Barta and Temple with polynomials for a quadratic-plus-quartic potential in a box

(a) A particle in the interval |x| < 1, with ψ = 0 on the boundary, has H = −d²/dx² + V with V = 30x² − 2x⁴ (ħ²/2m = 1). E₀ is its lowest energy. Enclose E₀.
(b) As in (a), with V = 30x² − 12x⁴.

Bounds are rounded outwards (lower ones down, upper ones up), the second level without V is rounded down, and energy variances are rounded up. Gaps and percentages come from the rounded numbers as printed.

(a) The ground state has no node, so work among even states. By symmetry all formulas are written for x > 0.

If ψ > 0 inside, Barta's inequality gives E₀ ≥ inf U, where U = Hψ/ψ.

For ψ = (1 − x²)(1 − 3x²/2 + 3x⁴/2) = 1 − 5x²/2 + 3x⁴ − 3x⁶/2, Hψ = 5 − 6x² − 32x⁴ + 95x⁶ − 51x⁸ + 3x¹⁰, and
  (1 − x)(1 + x)(2 − 3x² + 3x⁴)(U − 5) = 13x² − 94x⁴ + 205x⁶ − 102x⁸ + 6x¹⁰ = x²(x² − 1/3)²[(1 − x²)(92 − 6x²) + 15] + 32x²(x² − 53/288)² + 71x²/2592 ≥ 0
so E₀ ≥ 5.

Without V the second level of this sector is 9π²/4 > 22. As
  V = 30x² − 2x⁴ = x²(30 − 2x²) ≥ 0
H's second level is E₁ ≥ 22 = ρ. If E₁ ≥ ρ, then (H − E₀)(H − ρ) ≥ 0, so a state of mean energy η < ρ and variance σ² gives Temple's bounds η − σ²/(ρ − η) ≤ E₀ ≤ η.

For ψ = 1 − 2x² + x⁴, (H − 6)ψ = −2 + 30x² − 68x⁴ + 34x⁶ − 2x⁸. Averaging over the normalized measure, ⟨xⁿ⟩ = 1/(n + 1). Then
  ‖ψ‖² = ⟨1 − 4x² + 6x⁴ − 4x⁶ + x⁸⟩ = 1 − 4/3 + 6/5 − 4/7 + 1/9 = 128/315
  (ψ, (H − 6)ψ) = ⟨−2 + 34x² − 130x⁴ + 200x⁶ − 138x⁸ + 38x¹⁰ − 2x¹²⟩ = −2 + 34/3 − 26 + 200/7 − 46/3 + 38/11 − 2/13 = −128/1001
  ‖(H − 6)ψ‖² = ⟨4 − 120x² + 1172x⁴ − 4216x⁶ + 6672x⁸ − 4744x¹⁰ + 1428x¹² − 136x¹⁴ + 4x¹⁶⟩ = 4 − 40 + 1172/5 − 4216/7 + 2224/3 − 4744/11 + 1428/13 − 136/15 + 4/17 = 367040/51051
so η = 6 + (−128/1001)/(128/315) = 813/143 and σ² = (367040/51051)/(128/315) − (45/143)² < 17.6. Thus E₀ ≥ 813/143 − 17.6/(22 − 813/143) > 4.60.

So 5.00 ≤ E₀ ≤ 5.69, a gap of 23% of the kinetic energy (3.04). Numerically (uncertified) E₀ ≈ 5.547. On the same scale the lower bounds 5.00 and 4.60 miss it by 18% and 31%, and the upper by 4.7%.

(b) For ψ = (1 − x²)(1 − 7x²/5 + 7x⁴/5) = 1 − 12x²/5 + 14x⁴/5 − 7x⁶/5, Hψ = 24/5 − 18x²/5 − 42x⁴ + 564x⁶/5 − 378x⁸/5 + 84x¹⁰/5, and
  (1 − x)(1 + x)(5 − 7x² + 7x⁴)(U − 24/5) = 198x²/5 − 1386x⁴/5 + 2988x⁶/5 − 378x⁸ + 84x¹⁰ = x²(x² − 1/3)²[84(x² − 23/12)² + 505/12] + (344/15)x²(x² − 1/6)² ≥ 0
so E₀ ≥ 24/5 = 4.8.

As
  V = 30x² − 12x⁴ = x²(30 − 12x²) ≥ 0
H's second level is E₁ ≥ 22 = ρ.

For ψ = 1 − 3x²/2 + x⁴/2, (H − 6)ψ = −3 + 33x² − 60x⁴ + 33x⁶ − 6x⁸. Averaging over the normalized measure, ⟨xⁿ⟩ = 1/(n + 1). Then
  ‖ψ‖² = ⟨1 − 3x² + 13x⁴/4 − 3x⁶/2 + x⁸/4⟩ = 1 − 1 + 13/20 − 3/14 + 1/36 = 146/315
  (ψ, (H − 6)ψ) = ⟨−3 + 75x²/2 − 111x⁴ + 279x⁶/2 − 171x⁸/2 + 51x¹⁰/2 − 3x¹²⟩ = −3 + 25/2 − 111/5 + 279/14 − 19/2 + 51/22 − 3/13 = −921/5005
  ‖(H − 6)ψ‖² = ⟨9 − 198x² + 1449x⁴ − 4158x⁶ + 5814x⁸ − 4356x¹⁰ + 1809x¹² − 396x¹⁴ + 36x¹⁶⟩ = 9 − 66 + 1449/5 − 594 + 646 − 396 + 1809/13 − 132/5 + 36/17 = 4057/1105
so η = 6 + (−921/5005)/(146/315) = 116979/20878 and σ² = (4057/1105)/(146/315) − (8289/20878)² < 7.77. Thus E₀ ≥ 116979/20878 − 7.77/(22 − 116979/20878) > 5.12.

So 5.12 ≤ E₀ ≤ 5.61, a gap of 17% of the kinetic energy (2.92). Numerically (uncertified) E₀ ≈ 5.335. On the same scale the lower bounds 4.80 and 5.12 miss it by 18% and 7.4%, and the upper by 9.4%.